Heat-bath dynamics of sequences of 4 letters with forbidden neighbours

Each site of an infinite chain holds one of a, b, c, d. There may be no string bd, cb, cc, cd or dd. All allowed configurations have equal weight. At rate 1 each site is redrawn given all the others. Bound the generator's gap Δ in equilibrium.

All bounds are rounded outwards (lower ones down, upper ones up). The percentage width comes from the printed bounds.

Minus the generator is H = Σhᵢ, with projectors hᵢ = 1 − (conditional average over site i). In each context, with a dot for that site, the odds of a:b:c:d are
1:1:1:1 in a·a
1:1:0:1 in a·b a·c
1:1:1:0 in b·a d·a
1:1:0:0 in b·b b·c d·b d·c
Elsewhere its value is forced.
The moves connect all fillings of 2 or more sites, so only constants are invariant.

Path coupling gives Δ ≥ κ if a one-site difference between two copies always heals faster, by κ, than it spreads. The same update rule extends to forbidden configurations, so the copies may pass through those. The difference heals at rate 1, and spreads at the total variation by which it shifts a neighbour's law. When the site beyond is a, b, c, d, that is:
difference | left | right | worst total
a/b | 1/4, 1/3, 0, 1/3 | 1/4, 1/3, 1/3, 0 | 2/3
a/c | 1/4, 1/3, 0, 1/3 | 3/4, 2/3, 2/3, 0 | 13/12
a/d | 3/4, 2/3, 0, 2/3 | 1/4, 1/3, 1/3, 0 | 13/12
b/c | 0, 0, 0, 0 | 2/3, 1/2, 1/2, 0 | 2/3
b/d | 2/3, 1/2, 0, 1/2 | 0, 0, 0, 0 | 2/3
c/d | 2/3, 1/2, 0, 1/2 | 2/3, 1/2, 1/2, 0 | 4/3
So κ = 1 − 4/3 = −1/3, which fails.

H² is H plus anticommutators, and only nearby ones can be negative. They obey {hᵢ,hⱼ} ≥ −c(hᵢ + hⱼ), with c the largest canonical correlation below 1 between the two sites, given the rest. The leading cases, one for each nonzero value:
context | joint weights | c²
a··a | [[1,1,1,1], [1,1,1,0], [1,0,0,0], [1,1,1,0]] | 144x² − 49x + 4 = 0, x = (49 + √97)/288
a··b | [[1,1,0,1], [1,1,0,0], [1,0,0,0], [1,1,0,0]] | (9x − 1)(4x − 1) = 0, x = 1/4
So c ≤ 1/2: H² ≥ (1 − 2c)H just fails.

The transfer matrix on a, b, c, d is [[1,1,1,1], [1,1,1,0], [1,0,0,0], [1,1,1,0]]. From x(x³ − 2x² − 2x − 1) = 0 its top eigenvalue is 2.831, with left vector (1, 0.7390, 0.7390, 0.3532) and right (1, 0.7390, 0.3532, 0.7390). Unrounded, these give P(aa) = 0.1708, P(ab) = 0.1262, P(ac) = 0.0603, P(ad) = 0.1262, P(ba) = 0.1262, P(bb) = 0.0933, P(bc) = 0.0446, P(ca) = 0.1262, P(da) = 0.0603, P(db) = 0.0446, P(dc) = 0.0213.

Upper bounds. A test function Σₓe^(ikx)uₓ gives Δ ≤ f/S, its Dirichlet form over its variance, per site. Below, [w] is 1 where the string w occurs and 0 elsewhere. For u = [a] − [c] at k = π, f sums probability × rate × |change|² over one direction of each move that contributes: (d→a)a 0.06032 × 1/4 × 1; (d→a)b 0.04458 × 1/3 × 1; (d→a)c 0.02131 × 1/3 × 1; (d→c)a 0.06032 × 1/4 × 1; a(b→a)a 0.06032 × 1/4 × 1; a(b→a)b 0.04458 × 1/3 × 1; a(b→a)c 0.02131 × 1/3 × 1; a(c→a) 0.06032 × 1/4 × 4; a(c→b) 0.06032 × 1/4 × 1; b(b→a)a 0.04458 × 1/3 × 1; b(b→a)b 0.03294 × 1/2 × 1; b(b→a)c 0.01575 × 1/2 × 1; b(c→a) 0.04458 × 1/3 × 4; b(c→b) 0.04458 × 1/3 × 1; d(b→a)a 0.02131 × 1/3 × 1; d(b→a)b 0.01575 × 1/2 × 1; d(b→a)c 0.007526 × 1/2 × 1; d(c→a) 0.02131 × 1/3 × 4; d(c→b) 0.02131 × 1/3 × 1. S is the Fourier sum of the covariances at all distances, and both come from unrounded values. The best few distinct bounds from each length of string, with k the best multiple of π/2 or π/3 for each u:
u | mean | covariance at distance 0, 1, … | k | S | f | Δ ≤
[a] | 0.484 | 0.250, −0.0630, 0.00749 | π | 0.388 | 0.169 | 0.436
[c] | 0.126 | 0.110, −0.0159, −0.000183 | π | 0.140 | 0.0892 | 0.638
[a] − [c] | 0.357 | 0.482, −0.143, 0.0209 | π | 0.8077 | 0.3323 | 0.412
[c] − [d] | 0 | 0.252, −0.0213, −0.0165 | 2π/3 | 0.3028 | 0.2085 | 0.689
[ac] | 0.0603 | 0.0567, −0.00364, 0.00389 | π | 0.07389 | 0.07108 | 0.962
[ad] | 0.126 | 0.110, −0.0159, −0.000183 | π | 0.140 | 0.0892 | 0.638
Optimizing u on 2, 3, 4, 5 sites (7, 20, 57, 161 parameters, 0.2 s) gives Δ ≤ 0.370, 0.35675, 0.35666, 0.35666 at k = π.

Lower bounds. Let εₘ be the least nonzero level of m consecutive terms with the worst fixed boundary. Terms more than 1 apart commute, so their products are ≥ 0, and ‖h‖ ≤ 1. Squaring the block and adding its translates, as Knabe did, then gives Δ ≥ (mεₘ − 1)/(m − 1). Gosset and Mozgunov's weights j(m + 1 − j) on the terms give (35/32)(ε₅ − 1/7) at m = 5. A semidefinite program also finds a γ for which H² − γH splits into positive m-term pieces and positive distant products, so Δ ≥ γ.
m | largest matrix | εₘ ≥ | that boundary | Knabe | Gosset–Mozgunov | unknowns in the program | γ | seconds
2 | 11 | 1/2 | a…b | none | none | 22 | 0.212 | 0.06
3 | 31 | 0.3858 | b…b | 0.0787 | 0.119 | 251 | 0.3521 | 0.2
4 | 88 | 0.3663 | b…b | 0.155 | 0.197 | 2249 | 0.35648 | 5
5 | 249 | 0.3614 | b…b | 0.201 | 0.239 | – | not run | 0.2

So 0.35648 ≤ Δ ≤ 0.35666, a width of 0.050% of the upper bound.